Six quantum particles joined as a network of 8 bonds: bounds from springs

Six distinguishable particles of mass 1 move in the three-dimensional continuum at zero total momentum. They are bonded along 12, 15, 16, 23, 24, 25, 34, 45, and H = Σpᵢ²/2mᵢ + Σ_bonds v(r), with ħ = 1. Bound the ground-state energy E for v = √r and v = r.

Bounds are rounded outwards (lower ones down, upper ones up), and the constants in their formulas in the safe direction. Percentages come from the printed numbers.

If the kinetic energy is at least Σap², with each p conjugate to its bond, then E is at least the sum of the lowest levels e(a) of ap² + v. The naive split divides each particle's 1/2m equally among its bonds. Any springs kr²/2 on the bonds give a split that wastes nothing: if their ground state has ⟨r²⟩ = (3/2)D on a bond, then a = kD²/2 and p = Σₗ⟨rₗ·r⟩pₗ/⟨r²⟩ (optimized Hall–Post). In the tables D, a and e are rounded down in turn, and sums count each bond of a row. For k = 1 the normal modes' z = ω² solve z⁵ − 16z⁴ + 96z³ − 264z² + 320z − 126 = 0, and are 0.7312, 2.135, 3.466, 4.549, 5.118, so Σω = ΣD ≈ 8.573.
bonds | naive a | D | a
12 | 1/6 + 1/8 = 7/24 | 1.037722 | 0.538433
15 | 1/6 + 1/6 = 1/3 | 1.063428 | 0.565439
16 | 1/6 + 1/2 = 2/3 | 1.325929 | 0.879043
23 | 1/8 + 1/4 = 3/8 | 1.075133 | 0.577955
24 | 1/8 + 1/6 = 7/24 | 0.963491 | 0.464157
25 | 1/8 + 1/6 = 7/24 | 0.964548 | 0.465176
34 | 1/4 + 1/6 = 5/12 | 1.099782 | 0.604760
45 | 1/6 + 1/6 = 1/3 | 1.043291 | 0.544228

For v = √r, scaling gives e(a) ≥ 1.83339 a^(1/5). The best springs obey k ∝ 1/D^(3/4), solved by iteration (0.04 s) and rounded.
bond | naive e | e at k = 1 | tuned k | D | a | e
12 | 1.432 | 1.61987 | 0.93 | 1.07912 | 0.54149 | 1.62170
15 | 1.471 | 1.63580 | 0.91 | 1.11018 | 0.56078 | 1.63310
16 | 1.690 | 1.78672 | 0.7 | 1.57027 | 0.86301 | 1.78015
23 | 1.506 | 1.64298 | 0.9 | 1.12687 | 0.57142 | 1.63925
24 | 1.432 | 1.57248 | 1 | 0.98310 | 0.48324 | 1.58521
25 | 1.432 | 1.57317 | 1 | 0.98128 | 0.48145 | 1.58403
34 | 1.538 | 1.65795 | 0.88 | 1.15831 | 0.59034 | 1.64996
45 | 1.471 | 1.62334 | 0.94 | 1.07067 | 0.53877 | 1.62007
Summing over bonds gives E ≥ 11.972 (naive), 13.11231 (k = 1) and 13.11347 (tuned k). Parabolas α + 0.208 kr²/2 that touch v lie above it, so envelope theory gives Σα + (3/2)Σω ≤ 8.322 + 12.177 × √0.208, and E ≤ 13.876. A Gaussian with variances sD has ⟨H⟩ ≤ 3.0441/s + 10.164 s^(1/4), so E ≤ 13.173 at s = 1.16. Write it as exp(−ρ²/4s). Any function of this hyperradius ρ sees at most −0.81176∇² + 5.2304 √ρ in 15 dimensions, the operator that reproduces those terms, so E ≤ 13.159. A sum of 50 Gaussians reaches 13.135 (13 s).
Thus 13.11347 ≤ E ≤ 13.135. Relative to the best upper bound, the three splits fall short by 8.9%, 0.17% and 0.16%, and the envelope misses by 5.6%. Tuning the springs closes 5% of the gap left at k = 1.

For v = r, scaling gives e(a) ≥ 2.3381 a^(1/3). The best springs obey k ∝ 1/√D, solved by iteration (0.05 s) and rounded.
bond | naive e | e at k = 1 | tuned k | D | a | e
12 | 1.550 | 1.90213 | 0.96 | 1.060742 | 0.540083 | 1.90407
15 | 1.621 | 1.93341 | 0.95 | 1.089185 | 0.563503 | 1.93120
16 | 2.042 | 2.23975 | 0.82 | 1.456860 | 0.870200 | 2.23221
23 | 1.686 | 1.94757 | 0.94 | 1.104903 | 0.573781 | 1.94287
24 | 1.550 | 1.81030 | 1 | 0.975212 | 0.475519 | 1.82495
25 | 1.550 | 1.81162 | 1 | 0.974410 | 0.474737 | 1.82395
34 | 1.746 | 1.97723 | 0.93 | 1.133115 | 0.597036 | 1.96877
45 | 1.621 | 1.90893 | 0.96 | 1.060427 | 0.539762 | 1.90369
Summing over bonds gives E ≥ 13.366 (naive), 15.53094 (k = 1) and 15.53171 (tuned k). Parabolas α + 0.775 kr²/2 that touch v lie above it, so envelope theory gives Σα + (3/2)Σω ≤ 5.481 + 12.462 × √0.775, and E ≤ 16.452. A Gaussian with variances sD has ⟨H⟩ ≤ 3.1154/s + 13.406 √s, so E ≤ 15.577 at s = 0.6. Functions of its hyperradius see at most −0.83078∇² + 3.5196 ρ in 15 dimensions, so E ≤ 15.566. A sum of 50 Gaussians reaches 15.547 (6.4 s).
Thus 15.53171 ≤ E ≤ 15.547. Relative to the best upper bound, the three splits fall short by 14%, 0.10% and 0.098%, and the envelope misses by 5.8%. Tuning the springs closes 5% of the gap left at k = 1.